Bounding H² instead of H: eight Majorana fermions with seven couplings

The γᵢ are Hermitian, with γᵢγⱼ + γⱼγᵢ = 2δᵢⱼ, and act on 16 states, of both fermion parities. A string is a Hermitian product such as iγ₁γ₂, and squares to 1. Enclose the lowest eigenvalue E₀ of
  H = 4iγ₁γ₅ + 2iγ₃γ₄ − 3γ₁γ₂γ₅γ₇ − 4γ₁γ₃γ₄γ₅ + γ₁γ₃γ₆γ₈ + 4γ₂γ₄γ₇γ₈ + 2γ₃γ₆γ₇γ₈

Bounds are rounded outwards (lower ones down, upper ones up). Percentages come from the rounded numbers as printed.

A sum Σ aP of mutually anticommuting strings squares to Σ a², so it is at least −√(Σ a²). Splitting the terms into such groups,
  4iγ₁γ₅ + γ₁γ₃γ₆γ₈ ≥ −√(16 + 1) = −√17
  −4γ₁γ₃γ₄γ₅ + 4γ₂γ₄γ₇γ₈ ≥ −√(16 + 16) = −4√2
  −3γ₁γ₂γ₅γ₇ + 2γ₃γ₆γ₇γ₈ ≥ −√(9 + 4) = −√13
  2iγ₃γ₄ ≥ −2
and E₀ ≥ −2 − 4√2 − √13 − √17 ≥ −15.3856.

In H², only commuting pairs leave cross terms:
  2(4iγ₁γ₅)(2iγ₃γ₄) = −16γ₁γ₃γ₄γ₅
  2(4iγ₁γ₅)(−3γ₁γ₂γ₅γ₇) = −24iγ₂γ₇
  2(4iγ₁γ₅)(−4γ₁γ₃γ₄γ₅) = 32iγ₃γ₄
  2(4iγ₁γ₅)(4γ₂γ₄γ₇γ₈) = 32iγ₁γ₂γ₄γ₅γ₇γ₈
  2(4iγ₁γ₅)(2γ₃γ₆γ₇γ₈) = −16iγ₁γ₃γ₅γ₆γ₇γ₈
  2(2iγ₃γ₄)(−3γ₁γ₂γ₅γ₇) = −12iγ₁γ₂γ₃γ₄γ₅γ₇
  2(2iγ₃γ₄)(−4γ₁γ₃γ₄γ₅) = 16iγ₁γ₅
  2(−3γ₁γ₂γ₅γ₇)(−4γ₁γ₃γ₄γ₅) = 24γ₂γ₃γ₄γ₇
  2(−3γ₁γ₂γ₅γ₇)(4γ₂γ₄γ₇γ₈) = −24γ₁γ₄γ₅γ₈
  2(−4γ₁γ₃γ₄γ₅)(γ₁γ₃γ₆γ₈) = 8γ₄γ₅γ₆γ₈
  2(4γ₂γ₄γ₇γ₈)(2γ₃γ₆γ₇γ₈) = 16γ₂γ₃γ₄γ₆
So H² = 66 − 16γ₁γ₃γ₄γ₅ − 24iγ₂γ₇ + 32iγ₃γ₄ + 32iγ₁γ₂γ₄γ₅γ₇γ₈ − 16iγ₁γ₃γ₅γ₆γ₇γ₈ − 12iγ₁γ₂γ₃γ₄γ₅γ₇ + 16iγ₁γ₅ + 24γ₂γ₃γ₄γ₇ − 24γ₁γ₄γ₅γ₈ + 8γ₄γ₅γ₆γ₈ + 16γ₂γ₃γ₄γ₆. Shifting H cancels iγ₃γ₄: (H − 8)² = 130 + 48γ₁γ₃γ₄γ₅ − 24iγ₂γ₇ + 32iγ₁γ₂γ₄γ₅γ₇γ₈ − 16iγ₁γ₃γ₅γ₆γ₇γ₈ − 48iγ₁γ₅ − 12iγ₁γ₂γ₃γ₄γ₅γ₇ + 24γ₂γ₃γ₄γ₇ − 24γ₁γ₄γ₅γ₈ + 48γ₁γ₂γ₅γ₇ + 8γ₄γ₅γ₆γ₈ − 16γ₁γ₃γ₆γ₈ + 16γ₂γ₃γ₄γ₆ − 64γ₂γ₄γ₇γ₈ − 32γ₃γ₆γ₇γ₈.

Grouping again,
  −48iγ₁γ₅ + 8γ₄γ₅γ₆γ₈ ≤ √(2304 + 64) = 8√37
  48γ₁γ₃γ₄γ₅ − 64γ₂γ₄γ₇γ₈ ≤ √(2304 + 4096) = 80
  16γ₂γ₃γ₄γ₆ − 12iγ₁γ₂γ₃γ₄γ₅γ₇ − 24γ₁γ₄γ₅γ₈ ≤ √(256 + 144 + 576) = 4√61
  −24iγ₂γ₇ − 16iγ₁γ₃γ₅γ₆γ₇γ₈ ≤ √(576 + 256) = 8√13
  24γ₂γ₃γ₄γ₇ + 32iγ₁γ₂γ₄γ₅γ₇γ₈ ≤ √(576 + 1024) = 40
  48γ₁γ₂γ₅γ₇ − 16γ₁γ₃γ₆γ₈ − 32γ₃γ₆γ₇γ₈ ≤ √(2304 + 256 + 1024) = 16√14
Thus (H − 8)² ≤ 250 + 8√13 + 16√14 + 8√37 + 4√61 and E₀ ≥ −12.4601.

For an upper bound, start from the uniform mixture with iγ₁γ₅ = iγ₂γ₇ = −1, iγ₄γ₈ = 1. With c = cos θ and s = sin θ, U = exp(iθG/2) has U†PU = cP + i·sPG if P anticommutes with G. Apply U in turn for
  G = iγ₁γ₂γ₃γ₅γ₆γ₈, c₁ = 4/5, s₁ = 3/5
  G = γ₂γ₃γ₇γ₈, c₂ = 12/13, s₂ = −5/13
Only products of the fixed strings have nonzero means in the starting state, so ⟨iγ₁γ₅⟩ = −1, ⟨iγ₃γ₄⟩ = ⟨γ₁γ₃γ₄γ₅⟩ = −s₂ = 5/13, ⟨γ₁γ₂γ₅γ₇⟩ = c₁ = 4/5, ⟨γ₁γ₃γ₆γ₈⟩ = 0, ⟨γ₂γ₄γ₇γ₈⟩ = −c₂ = −12/13, ⟨γ₃γ₆γ₇γ₈⟩ = −s₁c₂ = −36/65. This gives ⟨H⟩ = 4·(−1) + 2·(5/13) − 3·(4/5) − 4·(5/13) + 4·(−12/13) + 2·(−36/65) = −778/65 ≤ −11.9692.

Hence −12.4601 ≤ E₀ ≤ −11.9692, a gap of 4.1% of the trial energy's depth below the spectrum's mean (at 0). Numerically (uncertified) E₀ ≈ −12.0730, so the lower bound has 79% of the slack.